# Squares that vanish on the high-spin state: the three half-filled orbitals of FeAl²⁺ at 1.99 Å, taken as a quartet

FeAl²⁺, with its nuclei 1.99 Å apart along z. We keep 3 electrons in 3 localized ROHF/def2-TZVP orbitals of the quartet, and freeze the other 34. Half filled in the mean field: 1 = dz²(Fe), 2 = dxy(Fe), 3 = dx²−y²(Fe).

H = Σ h_pq E_pq + ½ Σ (pq|rs) (E_pq E_rs − δ_qr E_ps), where E_pq = a†_p↑ a_q↑ + a†_p↓ a_q↓. It is defined by these rounded integrals, in millihartree, with h_pq = h_qp and (pq|rs) = (qp|rs) = (rs|pq). Any others are zero.
h11 = −2523, h22 = −2619, h33 = −2619
(11|11) = 846, (11|22) = 797, (11|33) = 797, (22|22) = 896, (22|33) = 849, (33|33) = 896
(12|12) = 38, (13|13) = 38, (23|23) = 23

Proved bounds are rounded outwards. Means, estimates and other approximate numbers below are rounded one at a time, so a list of them can miss its exact total in the last digit, and one that shows as zero may just be small.

The determinant |↑↑↑⟩, with every spin up, is the only one with its spin, so it is an exact eigenstate. Its energy is E₀ = −2523 − 2619 − 2619 + 797 + 797 + 849 − 38 − 38 − 23 = −5417. Is it the lowest state of 3 electrons, and by how much? The aim is to decide that by writing H − E₀ as a sum of squares |A|² = A†A with nothing left over.

Diagonalizing in floating point finds no lower state, so try to prove that there is none.

## Which squares can appear

The squares must add up to zero in this state, so each A must annihilate it. Write E12 for E_pq with p = 1 and q = 2, n1 = E11 and T12 = E12 + E21. The state has no singlet pair to remove and no room to add one, so P_pp = a_p↓ a_p↑ and P_pq = a_q↓ a_p↑ + a_p↓ a_q↑ annihilate it, and so do their adjoints. No electron can move either, so E_pq − δ_pq annihilates it too. Operators that remove a triplet pair don't, so the repulsion of triplet pairs has to be disposed of in some other way. Between the pairs pq and rs it is (pr|qs) − (ps|qr), with the lower triangle
12: 759
13: 0, 759
23: 0, 0, 826

## Cancelling the triplet repulsion

Each electron has two partners, so for any symmetric matrix λ we may subtract λ(1) + λ(2) from the repulsion of every pair if we add 2 λ to h. With three orbitals, λ has just as many elements as the triplet matrix, and cancels it exactly. The diagonal needs λ_pp + λ_qq = (pp|qq) − (pq|pq), and the rest λ_pq = (pq|rr) − (pr|rq), where r is the third orbital:
λ11 = 346, λ22 = 413, λ33 = 413

What remains is H − E₀ = Σ M_xy P_x†P_y + f. Between the pairs pq and rs, M is half of (pr|qs) + (ps|qr) for the shifted repulsion:
P11: 154
P22: 38, 70
P33: 38, 23, 70
P12: 0, 0, 0, 38
P13: 0, 0, 0, 0, 38
P23: 0, 0, 0, 0, 0, 23
The one-electron part f vanishes in the high-spin state. With its highest level taken as zero, it is
f = 38 − 38 n1

## Paying for the one-electron part

Let N_s = Σ |P_pp|² + ½ Σ_{p<q} |P_pq|² count the singlet pairs. It equals (3.75 − S(S + 1))/2 for total spin S, and so does the same sum for the adjoints. Call the margin of a matrix the largest γ for which its quadratic form is still a sum of squares after subtracting γ N_s. It is the lowest eigenvalue between normalized pairs, which we round down and check exactly. M has the margin 46, but f favours pairing the electrons in its lowest eigenvectors, and has to be paid for first.

The squares of the adjoints supply one-electron terms. For different p, q and r,
P_pp P_pp† − P_pp† P_pp = 1 − n_p
P_pq P_pq† − P_pq† P_pq = 2 − n_p − n_q
P_pq P_pp† − P_pp† P_pq = −E_pq
P_rq P_rp† − P_rp† P_rq = −E_pq
So look for a symmetric Q with Σ Q_xy (P_y P_x† − P_x† P_y) = f, up to a multiple of the fixed number of electrons. Then what remains is Σ Q_xy P_y P_x† + Σ (M − Q)_xy P_x†P_y. The simplest solution pays for each level with its own P_pp, and for each hop with the P_pp of the lower of its two orbitals:
Q(P11, P11) = 38
Q has the margin 0 and M − Q has 46, so H − E₀ ≥ 46 N_s.

There are more unknowns than equations, so the other pairs can share the load. A numerical search for the largest total margin reaches about 46.0 (computed, not proved), and its rounded Q gains nothing over the simplest solution, so we keep the simplest one.

## Result

So it is proved that the multiplet with S = 3/2 is the only ground state of this Hamiltonian, as Hund's first rule would suggest, with the energy −5417 exactly, and that every other spin lies above it by at least the amount in the table. Only these orbitals take part, and they were optimized for one spin, so this doesn't settle the molecule's own spin.
The last column comes from diagonalizing in floating point, and isn't part of the proof.

| S | N_s | lower bound on its energy minus E₀ | computed |
| --- | --- | --- | --- |
| 1/2 | 1.5 | 69 | 84.0 |

# The same method for the three half-filled orbitals of FeAl²⁺ at 3.15 Å, taken as a quartet

FeAl²⁺, with its nuclei 3.15 Å apart along z. We keep 3 electrons in 3 localized ROHF/def2-TZVP orbitals of the quartet, and freeze the other 34. Half filled in the mean field: 1 = dz²(Fe), 2 = d′′(Fe), 3 = d′′′(Fe).

H = Σ h_pq E_pq + ½ Σ (pq|rs) (E_pq E_rs − δ_qr E_ps), where E_pq = a†_p↑ a_q↑ + a†_p↓ a_q↓. It is defined by these rounded integrals, in millihartree, with h_pq = h_qp and (pq|rs) = (qp|rs) = (rs|pq). Any others are zero.
h11 = −2437, h22 = −2450, h33 = −2450
(11|11) = 867, (11|22) = 804, (11|33) = 804, (22|22) = 876, (22|33) = 811, (33|33) = 876
(12|12) = 34, (13|13) = 34, (23|23) = 32

The determinant |↑↑↑⟩, with every spin up, is the only one with its spin, so it is an exact eigenstate. Its energy is E₀ = −2437 − 2450 − 2450 + 804 + 804 + 811 − 34 − 34 − 32 = −5018. Is it the lowest state of 3 electrons, and by how much? The aim is to decide that by writing H − E₀ as a sum of squares |A|² = A†A with nothing left over.

Diagonalizing in floating point finds no lower state, so try to prove that there is none.

## Which squares can appear

The state has no singlet pair to remove and no room to add one, so P_pp = a_p↓ a_p↑ and P_pq = a_q↓ a_p↑ + a_p↓ a_q↑ annihilate it, and so do their adjoints. Operators that remove a triplet pair don't, so the repulsion of triplet pairs has to be disposed of in some other way. Between the pairs pq and rs it is (pr|qs) − (ps|qr), with the lower triangle
12: 770
13: 0, 770
23: 0, 0, 779

## Cancelling the triplet repulsion

Each electron has two partners, so for any symmetric matrix λ we may subtract λ(1) + λ(2) from the repulsion of every pair if we add 2 λ to h. The diagonal needs λ_pp + λ_qq = (pp|qq) − (pq|pq), and the rest λ_pq = (pq|rr) − (pr|rq), where r is the third orbital:
λ11 = 380.5, λ22 = 389.5, λ33 = 389.5

What remains is H − E₀ = Σ M_xy P_x†P_y + f. Between the pairs pq and rs, M is half of (pr|qs) + (ps|qr) for the shifted repulsion:
P11: 106
P22: 34, 97
P33: 34, 32, 97
P12: 0, 0, 0, 34
P13: 0, 0, 0, 0, 34
P23: 0, 0, 0, 0, 0, 32
The one-electron part f vanishes in the high-spin state. With its highest level taken as zero, it is
f = 5 − 5 n1

## Paying for the one-electron part

Let N_s = Σ |P_pp|² + ½ Σ_{p<q} |P_pq|² count the singlet pairs. It equals (3.75 − S(S + 1))/2 for total spin S, and so does the same sum for the adjoints. M has the margin 64, but f favours pairing the electrons in its lowest eigenvectors, and has to be paid for first.

The simplest solution pays for each level with its own P_pp, and for each hop with the P_pp of the lower of its two orbitals:
Q(P11, P11) = 5
Q has the margin 0 and M − Q has 64, so H − E₀ ≥ 64 N_s.

A numerical search for the largest total margin reaches about 64.0 (computed, not proved), and its rounded Q gains nothing over the simplest solution, so we keep the simplest one.

## Result

So it is proved that the multiplet with S = 3/2 is the only ground state of this Hamiltonian, as Hund's first rule would suggest, with the energy −5018 exactly, and that every other spin lies above it by at least the amount in the table. Only these orbitals take part, and they were optimized for one spin, so this doesn't settle the molecule's own spin.
The last column comes from diagonalizing in floating point, and isn't part of the proof.

| S | N_s | lower bound on its energy minus E₀ | computed |
| --- | --- | --- | --- |
| 1/2 | 1.5 | 96 | 98.0 |

# The same method for the three half-filled orbitals of FeAl²⁺ at 4.55 Å, taken as a quartet

FeAl²⁺, with its nuclei 4.55 Å apart along z. We keep 3 electrons in 3 localized ROHF/def2-TZVP orbitals of the quartet, and freeze the other 34. Half filled in the mean field: 1 = dz²(Fe), 2 = d′′(Fe), 3 = d′′′(Fe).

H = Σ h_pq E_pq + ½ Σ (pq|rs) (E_pq E_rs − δ_qr E_ps), where E_pq = a†_p↑ a_q↑ + a†_p↓ a_q↓. It is defined by these rounded integrals, in millihartree, with h_pq = h_qp and (pq|rs) = (qp|rs) = (rs|pq). Any others are zero.
h11 = −2412, h22 = −2415, h33 = −2415
(11|11) = 873, (11|22) = 807, (11|33) = 807, (22|22) = 875, (22|33) = 809, (33|33) = 875
(12|12) = 34, (13|13) = 34, (23|23) = 33

The determinant |↑↑↑⟩, with every spin up, is the only one with its spin, so it is an exact eigenstate. Its energy is E₀ = −2412 − 2415 − 2415 + 807 + 807 + 809 − 34 − 34 − 33 = −4920. Is it the lowest state of 3 electrons, and by how much? The aim is to decide that by writing H − E₀ as a sum of squares |A|² = A†A with nothing left over.

Diagonalizing in floating point finds no lower state, so try to prove that there is none.

## Which squares can appear

The state has no singlet pair to remove and no room to add one, so P_pp = a_p↓ a_p↑ and P_pq = a_q↓ a_p↑ + a_p↓ a_q↑ annihilate it, and so do their adjoints. Operators that remove a triplet pair don't, so the repulsion of triplet pairs has to be disposed of in some other way. Between the pairs pq and rs it is (pr|qs) − (ps|qr), with the lower triangle
12: 773
13: 0, 773
23: 0, 0, 776

## Cancelling the triplet repulsion

Each electron has two partners, so for any symmetric matrix λ we may subtract λ(1) + λ(2) from the repulsion of every pair if we add 2 λ to h. The diagonal needs λ_pp + λ_qq = (pp|qq) − (pq|pq), and the rest λ_pq = (pq|rr) − (pr|rq), where r is the third orbital:
λ11 = 385, λ22 = 388, λ33 = 388

What remains is H − E₀ = Σ M_xy P_x†P_y + f. Between the pairs pq and rs, M is half of (pr|qs) + (ps|qr) for the shifted repulsion:
P11: 103
P22: 34, 99
P33: 34, 33, 99
P12: 0, 0, 0, 34
P13: 0, 0, 0, 0, 34
P23: 0, 0, 0, 0, 0, 33
The one-electron part f vanishes in the high-spin state. With its highest level taken as zero, it is
f = 3 − 3 n1

## Paying for the one-electron part

Let N_s = Σ |P_pp|² + ½ Σ_{p<q} |P_pq|² count the singlet pairs. It equals (3.75 − S(S + 1))/2 for total spin S, and so does the same sum for the adjoints. M has the margin 66, but f favours pairing the electrons in its lowest eigenvectors, and has to be paid for first.

The simplest solution pays for each level with its own P_pp, and for each hop with the P_pp of the lower of its two orbitals:
Q(P11, P11) = 3
Q has the margin 0 and M − Q has 65.3, so H − E₀ ≥ 65.3 N_s.

A numerical search for the largest total margin reaches about 66.0 (computed, not proved), and its rounded Q gains only 0.6 over the simplest solution, so we keep the simplest one.

## Result

So it is proved that the multiplet with S = 3/2 is the only ground state of this Hamiltonian, as Hund's first rule would suggest, with the energy −4920 exactly, and that every other spin lies above it by at least the amount in the table. Only these orbitals take part, and they were optimized for one spin, so this doesn't settle the molecule's own spin.
The last column comes from diagonalizing in floating point, and isn't part of the proof.

| S | N_s | lower bound on its energy minus E₀ | computed |
| --- | --- | --- | --- |
| 1/2 | 1.5 | 97.95 | 100.0 |

# The same method for the three half-filled orbitals of ScAl⁺ at 2.14 Å, taken as a quartet

ScAl⁺, with its nuclei 2.14 Å apart along z. We keep 3 electrons in 3 localized ROHF/def2-TZVP orbitals of the quartet, and freeze the other 30. Half filled in the mean field: 1 = σ′(Sc–Al), 2 = πy(Sc–Al), 3 = πx(Sc–Al).

H = Σ h_pq E_pq + ½ Σ (pq|rs) (E_pq E_rs − δ_qr E_ps), where E_pq = a†_p↑ a_q↑ + a†_p↓ a_q↓. It is defined by these rounded integrals, in millihartree, with h_pq = h_qp and (pq|rs) = (qp|rs) = (rs|pq). Any others are zero.
h11 = −890, h22 = −1105, h33 = −1105
(11|11) = 257, (11|22) = 256, (11|33) = 256, (22|22) = 407, (22|33) = 376, (33|33) = 407
(12|12) = 12, (13|13) = 12, (23|23) = 15

The determinant |↑↑↑⟩, with every spin up, is the only one with its spin, so it is an exact eigenstate. Its energy is E₀ = −890 − 1105 − 1105 + 256 + 256 + 376 − 12 − 12 − 15 = −2251. Is it the lowest state of 3 electrons, and by how much? The aim is to decide that by writing H − E₀ as a sum of squares |A|² = A†A with nothing left over.

Diagonalizing in floating point finds no lower state, so try to prove that there is none.

## Which squares can appear

The state has no singlet pair to remove and no room to add one, so P_pp = a_p↓ a_p↑ and P_pq = a_q↓ a_p↑ + a_p↓ a_q↑ annihilate it, and so do their adjoints. Operators that remove a triplet pair don't, so the repulsion of triplet pairs has to be disposed of in some other way. Between the pairs pq and rs it is (pr|qs) − (ps|qr), with the lower triangle
12: 244
13: 0, 244
23: 0, 0, 361

## Cancelling the triplet repulsion

Each electron has two partners, so for any symmetric matrix λ we may subtract λ(1) + λ(2) from the repulsion of every pair if we add 2 λ to h. The diagonal needs λ_pp + λ_qq = (pp|qq) − (pq|pq), and the rest λ_pq = (pq|rr) − (pr|rq), where r is the third orbital:
λ11 = 63.5, λ22 = 180.5, λ33 = 180.5

What remains is H − E₀ = Σ M_xy P_x†P_y + f. Between the pairs pq and rs, M is half of (pr|qs) + (ps|qr) for the shifted repulsion:
P11: 130
P22: 12, 46
P33: 12, 15, 46
P12: 0, 0, 0, 12
P13: 0, 0, 0, 0, 12
P23: 0, 0, 0, 0, 0, 15
The one-electron part f vanishes in the high-spin state. With its highest level taken as zero, it is
f = 19 − 19 n1

## Paying for the one-electron part

Let N_s = Σ |P_pp|² + ½ Σ_{p<q} |P_pq|² count the singlet pairs. It equals (3.75 − S(S + 1))/2 for total spin S, and so does the same sum for the adjoints. M has the margin 24, but f favours pairing the electrons in its lowest eigenvectors, and has to be paid for first.

The simplest solution pays for each level with its own P_pp, and for each hop with the P_pp of the lower of its two orbitals:
Q(P11, P11) = 19
Q has the margin 0 and M − Q has 24, so H − E₀ ≥ 24 N_s.

A numerical search for the largest total margin reaches about 24.0 (computed, not proved), and its rounded Q gains nothing over the simplest solution, so we keep the simplest one.

## Result

So it is proved that the multiplet with S = 3/2 is the only ground state of this Hamiltonian, as Hund's first rule would suggest, with the energy −2251 exactly, and that every other spin lies above it by at least the amount in the table. Only these orbitals take part, and they were optimized for one spin, so this doesn't settle the molecule's own spin.
The last column comes from diagonalizing in floating point, and isn't part of the proof.

| S | N_s | lower bound on its energy minus E₀ | computed |
| --- | --- | --- | --- |
| 1/2 | 1.5 | 36 | 36.0 |

# The same method for the three half-filled orbitals of ScAl⁺ at 3.65 Å, taken as a quartet

ScAl⁺, with its nuclei 3.65 Å apart along z. We keep 3 electrons in 3 localized ROHF/def2-TZVP orbitals of the quartet, and freeze the other 30. Half filled in the mean field: 1 = σ(Sc–Al), 2 = dyz(Sc), 3 = dxz(Sc).

H = Σ h_pq E_pq + ½ Σ (pq|rs) (E_pq E_rs − δ_qr E_ps), where E_pq = a†_p↑ a_q↑ + a†_p↓ a_q↓. It is defined by these rounded integrals, in millihartree, with h_pq = h_qp and (pq|rs) = (qp|rs) = (rs|pq). Any others are zero.
h11 = −809, h22 = −1039, h33 = −1039
(11|11) = 262, (11|22) = 221, (11|33) = 221, (22|22) = 484, (22|33) = 449, (33|33) = 484
(12|12) = 9, (13|13) = 9, (23|23) = 18

The determinant |↑↑↑⟩, with every spin up, is the only one with its spin, so it is an exact eigenstate. Its energy is E₀ = −809 − 1039 − 1039 + 221 + 221 + 449 − 9 − 9 − 18 = −2032. Is it the lowest state of 3 electrons, and by how much? The aim is to decide that by writing H − E₀ as a sum of squares |A|² = A†A with nothing left over.

Diagonalizing in floating point finds no lower state, so try to prove that there is none.

## Which squares can appear

The state has no singlet pair to remove and no room to add one, so P_pp = a_p↓ a_p↑ and P_pq = a_q↓ a_p↑ + a_p↓ a_q↑ annihilate it, and so do their adjoints. Operators that remove a triplet pair don't, so the repulsion of triplet pairs has to be disposed of in some other way. Between the pairs pq and rs it is (pr|qs) − (ps|qr), with the lower triangle
12: 212
13: 0, 212
23: 0, 0, 431

## Cancelling the triplet repulsion

Each electron has two partners, so for any symmetric matrix λ we may subtract λ(1) + λ(2) from the repulsion of every pair if we add 2 λ to h. The diagonal needs λ_pp + λ_qq = (pp|qq) − (pq|pq), and the rest λ_pq = (pq|rr) − (pr|rq), where r is the third orbital:
λ11 = −3.5, λ22 = 215.5, λ33 = 215.5

What remains is H − E₀ = Σ M_xy P_x†P_y + f. Between the pairs pq and rs, M is half of (pr|qs) + (ps|qr) for the shifted repulsion:
P11: 269
P22: 9, 53
P33: 9, 18, 53
P12: 0, 0, 0, 9
P13: 0, 0, 0, 0, 9
P23: 0, 0, 0, 0, 0, 18
The one-electron part f vanishes in the high-spin state. With its highest level taken as zero, it is
f = 208 − 208 n1

## Paying for the one-electron part

Let N_s = Σ |P_pp|² + ½ Σ_{p<q} |P_pq|² count the singlet pairs. It equals (3.75 − S(S + 1))/2 for total spin S, and so does the same sum for the adjoints. M has the margin 18, but f favours pairing the electrons in its lowest eigenvectors, and has to be paid for first.

The simplest solution pays for each level with its own P_pp, and for each hop with the P_pp of the lower of its two orbitals:
Q(P11, P11) = 208
Q has the margin 0 and M − Q has 18, so H − E₀ ≥ 18 N_s.

A numerical search for the largest total margin reaches about 18.0 (computed, not proved), and its rounded Q gains nothing over the simplest solution, so we keep the simplest one.

## Result

So it is proved that the multiplet with S = 3/2 is the only ground state of this Hamiltonian, as Hund's first rule would suggest, with the energy −2032 exactly, and that every other spin lies above it by at least the amount in the table. Only these orbitals take part, and they were optimized for one spin, so this doesn't settle the molecule's own spin.
The last column comes from diagonalizing in floating point, and isn't part of the proof.

| S | N_s | lower bound on its energy minus E₀ | computed |
| --- | --- | --- | --- |
| 1/2 | 1.5 | 27 | 27.0 |